Density-matrix bounds for H₂PBH⁻ as it twists about B–P, (6e, 5o)

The model geometry is planar Cs, with these bond lengths in Å: B–P 1.81; B–H1 1.23; P–H2 1.42; P–H3 1.47. Angles: H2–P–B 121°, H3–P–B 142°, H1–B–P 107°. Dihedral: H2–P–B–H1 180°. From there the two halves turn rigidly about B–P, until the dihedral H1–B–P–H2 is θ = 180°, 160°, 140°, 125°, 110°, 100° and 90°. At each point H is the Coulomb Hamiltonian of 6 electrons in the 5 natural orbitals of a singlet CASSCF/def2-SVP solution, with 9 inner orbitals kept full. This finite model is defined by its integrals in double precision, and its lower bounds say nothing about the continuum.

Orbitals at 180° (main atomic weights):
1: σ(B–P); P 3p 43%, B 2s 27%
2: π(B–P); P 3p 82%, B 2p 18%
3: on B; B 2p 49%, B 2s 28%
4: π*(B–P); B 2p 79%, P 3p 18%
5: σ*(B–P, P–H3); B 2p 35%, P 3p 20%, H3 1s 19%, non-valence 10%

E(θ) is H's lowest singlet eigenvalue, in millihartree (mEh) from −366.912 hartree. The correlation energy will mean its depth below the restricted Hartree–Fock solution of H that is reached from Φ, the closed-shell determinant of these orbitals with most weight in that state. How do the lower bounds hold up along this path, and do MP2 or coupled cluster fall below them?

Energy bounds are rounded outwards (lower ones down, upper ones up), and MP2, CCSD and CCSD(T) energies towards E. The bounds' gaps, and the percentages that follow, come from the printed numbers.

⟨H⟩ is linear in the one- and two-electron density matrices (the moments), so its minimum under conditions that every state obeys is a lower bound, here certified in interval arithmetic. The minimizing moments are called the optimum. With annihilators a, occupations n = a†a and their total N, ⟨B†B⟩ ≥ 0 for any linear combination B of monomials aa (D), a†a† (Q) or a†a (G). For aaa (T1) or a†aa (T2), the three-electron terms cancel in ⟨B†B + BB†⟩ ≥ 0. The moments are spin-invariant, and obey the sum rules ⟨X(N − 6)⟩ = ⟨XS_z⟩ = 0 for X = 1 or a†a.

Full CI gives the trial state Ψ, which is numerically exact, so the gaps below are the lower bounds' own slack.
θ | natural occupations | weight of Φ | correlation energy | E ≤
180° | 1.99 1.97 1.93 0.06 0.05 | 0.95 | 35.3 | −37.271
160° | 1.99 1.97 1.93 0.06 0.05 | 0.94 | 35.4 | −32.597
140° | 1.99 1.97 1.92 0.07 0.05 | 0.94 | 35.9 | −18.796
125° | 1.99 1.96 1.91 0.08 0.05 | 0.94 | 36.6 | −2.875
110° | 1.99 1.95 1.91 0.10 0.05 | 0.93 | 38.8 | 17.021
100° | 1.99 1.92 1.89 0.13 0.07 | 0.91 | 46.5 | 30.845
90° | 2.00 1.88 1.85 0.20 0.08 | 0.87 | 56.7 | 41.578

Lower bounds, with each gap as a share of the correlation energy:
θ | DQ | DQG | DQG+T1 | DQG+T1+T2
180° | −121.2 (238%) | −39.29 (5.7%) | −38.157 (2.5%) | −37.325 (0.15%)
160° | −117.3 (239%) | −34.64 (5.8%) | −33.497 (2.5%) | −32.651 (0.15%)
140° | −105.7 (242%) | −20.91 (5.9%) | −19.742 (2.6%) | −18.850 (0.15%)
125° | −92.6 (245%) | −5.09 (6.1%) | −3.886 (2.8%) | −2.929 (0.15%)
110° | −76.8 (242%) | 14.55 (6.4%) | 15.880 (2.9%) | 16.962 (0.15%)
100° | −77.2 (232%) | 27.84 (6.5%) | 29.734 (2.4%) | 30.742 (0.22%)
90° | −83.2 (220%) | 38.14 (6.1%) | 40.304 (2.2%) | 41.438 (0.25%)
mean seconds | 0.05 | 0.08 | 0.1 | 0.5

Next is the DQG optimum, uncertified. An eigenvalue is the least value of a condition's mean square over B with coefficients of norm 1 (– if above −10⁻⁵).
θ | DQG gap | largest difference from Ψ's occupations | T1 eigenvalue | T2 eigenvalue | gap closed by T1
180° | 2.019 | 0.0069 | −0.0042 | −0.0070 | 56%
160° | 2.043 | 0.0067 | −0.0043 | −0.0071 | 56%
140° | 2.114 | 0.0067 | −0.0045 | −0.0072 | 55%
125° | 2.215 | 0.0071 | −0.0048 | −0.0075 | 54%
110° | 2.471 | 0.0077 | −0.0058 | −0.0097 | 54%
100° | 3.005 | 0.0095 | −0.0086 | −0.012 | 63%
90° | 3.438 | 0.011 | −0.011 | −0.018 | 63%

At 180°, Ψ has the leading weights |22200⟩ 0.945, |21111⟩ 0.016, |22002⟩ 0.013 (digits are occupations of that point's natural orbitals, in order). The DQG optimum violates T2, for example on orbitals 2 [π(B–P)], 3 [on B] and 5 [σ*(B–P, P–H3)]. Take B₁ = a†₂↓a₃↑a₂↑ and B₂ = a†₅↓a₅↑a₃↑ (braces are anticommutators).
rounded mean of | Ψ | DQG
{B₁†, B₁} = n₂↑(1−n₂↓)n₃↑ + (1−n₂↑)n₂↓(1−n₃↑) = n₂↓ − n₂↑n₂↓ + n₂↑n₃↑ − n₂↓n₃↑ | 0.0044 | 0.0037
{B₂†, B₂} = n₃↑n₅↑(1−n₅↓) + (1−n₃↑)(1−n₅↑)n₅↓ | 0.0021 | 0.0004
{B₁†, B₂} = −[n₃↑ + (1−n₃↑)]a†₂↑a†₅↓a₅↑a₂↓ = −a†₂↑a†₅↓a₅↑a₂↓ | −0.0025 | −0.0038
In the last column the cross term's size exceeds the Cauchy–Schwarz limit √(0.0037×0.0004) = 0.0012. For B = B₁ + B₂, ⟨B†B + BB†⟩ = 0.0037 + 0.0004 − 2×0.0038 = −0.0035, against 0.0015 in Ψ. Alone, this 2×2 block gives E ≥ −39.150, closing 6.9% of the gap.

That optimum also violates T1, for example on orbitals 2 [π(B–P)], 4 [π*(B–P)] and 5 [σ*(B–P, P–H3)]. Take B₁ = a₅↑a₄↑a₂↓ and B₂ = a₅↓a₄↑a₂↑.
rounded mean of | Ψ | DQG
{B₁†, B₁} = n₂↓n₄↑n₅↑ + (1−n₂↓)(1−n₄↑)(1−n₅↑) = 1 − n₂↓ − n₄↑ − n₅↑ + n₂↓n₄↑ + n₂↓n₅↑ + n₄↑n₅↑ | 0.0044 | 0.0041
{B₂†, B₂} = n₂↑n₄↑n₅↓ + (1−n₂↑)(1−n₄↑)(1−n₅↓) | 0.0017 | 0.0005
{B₁†, B₂} = [n₄↑ + (1−n₄↑)]a†₂↓a†₅↑a₅↓a₂↑ = a†₂↓a†₅↑a₅↓a₂↑ | 0.0025 | 0.0038
In the last column the cross term's size exceeds the Cauchy–Schwarz limit √(0.0041×0.0005) = 0.0014. For B = B₁ − B₂, ⟨B†B + BB†⟩ = 0.0041 + 0.0005 − 2×0.0038 = −0.0030, against 0.0011 in Ψ. Alone, this 2×2 block gives E ≥ −39.185, closing 5.2% of the gap.

At 90°, where the DQG gap is largest in mEh, Ψ has the leading weights |22200⟩ 0.866, |22020⟩ 0.050, |21111⟩ 0.024. The DQG optimum violates T2, for example on orbitals 2, 3 [π(B–P)], 4 [π*(B–P)] and 5 [σ*(P–H3)]. Take B₁ = a†₄↓a₅↑a₃↑ and B₂ = a†₃↓a₃↑a₂↑.
rounded mean of | Ψ | DQG
{B₁†, B₁} = n₃↑(1−n₄↓)n₅↑ + (1−n₃↑)n₄↓(1−n₅↑) = n₄↓ − n₃↑n₄↓ + n₃↑n₅↑ − n₄↓n₅↑ | 0.066 | 0.072
{B₂†, B₂} = n₂↑n₃↑(1−n₃↓) + (1−n₂↑)(1−n₃↑)n₃↓ | 0.003 | −0.001
{B₁†, B₂} = −[n₃↑ + (1−n₃↑)]a†₃↓a†₅↑a₄↓a₂↑ = −a†₃↓a†₅↑a₄↓a₂↑ | 0.012 | 0.017
The last column's −0.001 for B₂ is already impossible, and the cross term makes it worse. For B = B₁ − 3B₂, ⟨B†B + BB†⟩ = 0.072 − 9×0.001 − 6×0.017 = −0.039, against 0.021 in Ψ. Alone, this 2×2 block gives E ≥ 38.49, closing 10% of the gap.

That optimum also violates T1, for example on orbitals 2, 3 [π(B–P)], 4 [π*(B–P)] and 5 [σ*(P–H3)]. Take B₁ = a₄↓a₄↑a₂↑ and B₂ = a₅↑a₄↑a₃↓.
rounded mean of | Ψ | DQG
{B₁†, B₁} = n₂↑n₄↑n₄↓ + (1−n₂↑)(1−n₄↑)(1−n₄↓) = 1 − n₂↑ − n₄↑ − n₄↓ + n₂↑n₄↑ + n₂↑n₄↓ + n₄↑n₄↓ | 0.064 | 0.071
{B₂†, B₂} = n₃↓n₄↑n₅↑ + (1−n₃↓)(1−n₄↑)(1−n₅↑) | 0.003 | 0.000
{B₁†, B₂} = [n₄↑ + (1−n₄↑)]a†₂↑a†₄↓a₅↑a₃↓ = a†₂↑a†₄↓a₅↑a₃↓ | −0.012 | −0.017
In the last column B₂ has a mean square of about zero, which by Cauchy–Schwarz leaves no room for such a cross term. For B = B₁ + 3B₂, ⟨B†B + BB†⟩ = 0.071 + 9×0.000 − 6×0.017 = −0.031, against 0.019 in Ψ. Alone, this 2×2 block gives E ≥ 38.35, closing 6.1% of the gap.

MP2, CCSD (iterated from the CISD amplitudes) and CCSD(T) are floating-point values for the same H, on the restricted Hartree–Fock solution that Φ relaxes to.
θ | HOMO–LUMO gap (hartree) | MP2 | CCSD | CCSD(T)
180° | 0.45 | −24.1 | −36.41 | −36.95
160° | 0.44 | −19.2 | −31.72 | −32.27
140° | 0.42 | −4.8 | −17.88 | −18.45
125° | 0.40 | 12.0 | −1.88 | −2.48
110° | 0.37 | 33.6 | 18.18 | 17.50
100° | 0.34 | 51.0 | 32.59 | 31.57
90° | 0.29 | 67.2 | 44.1 | 42.60
All the values shown lie above the upper bounds, and so above E.

One point's lower bound and another's upper bound enclose E(90°) − E(180°), which the trial energies put at 78.849.
conditions | at least | at most | width over that
DQG | 38.14 − (−37.271) = 75.411 | 41.578 − (−39.29) = 80.868 | 6.9%
DQG+T1 | 40.304 − (−37.271) = 77.575 | 41.578 − (−38.157) = 79.735 | 2.7%
DQG+T1+T2 | 41.438 − (−37.271) = 78.709 | 41.578 − (−37.325) = 78.903 | 0.25%
DQG proves that 180° is the lowest of these points in this orbital space, whereas DQ cannot rule out 160°, 140°, 125°, 110°, 100° or 90°.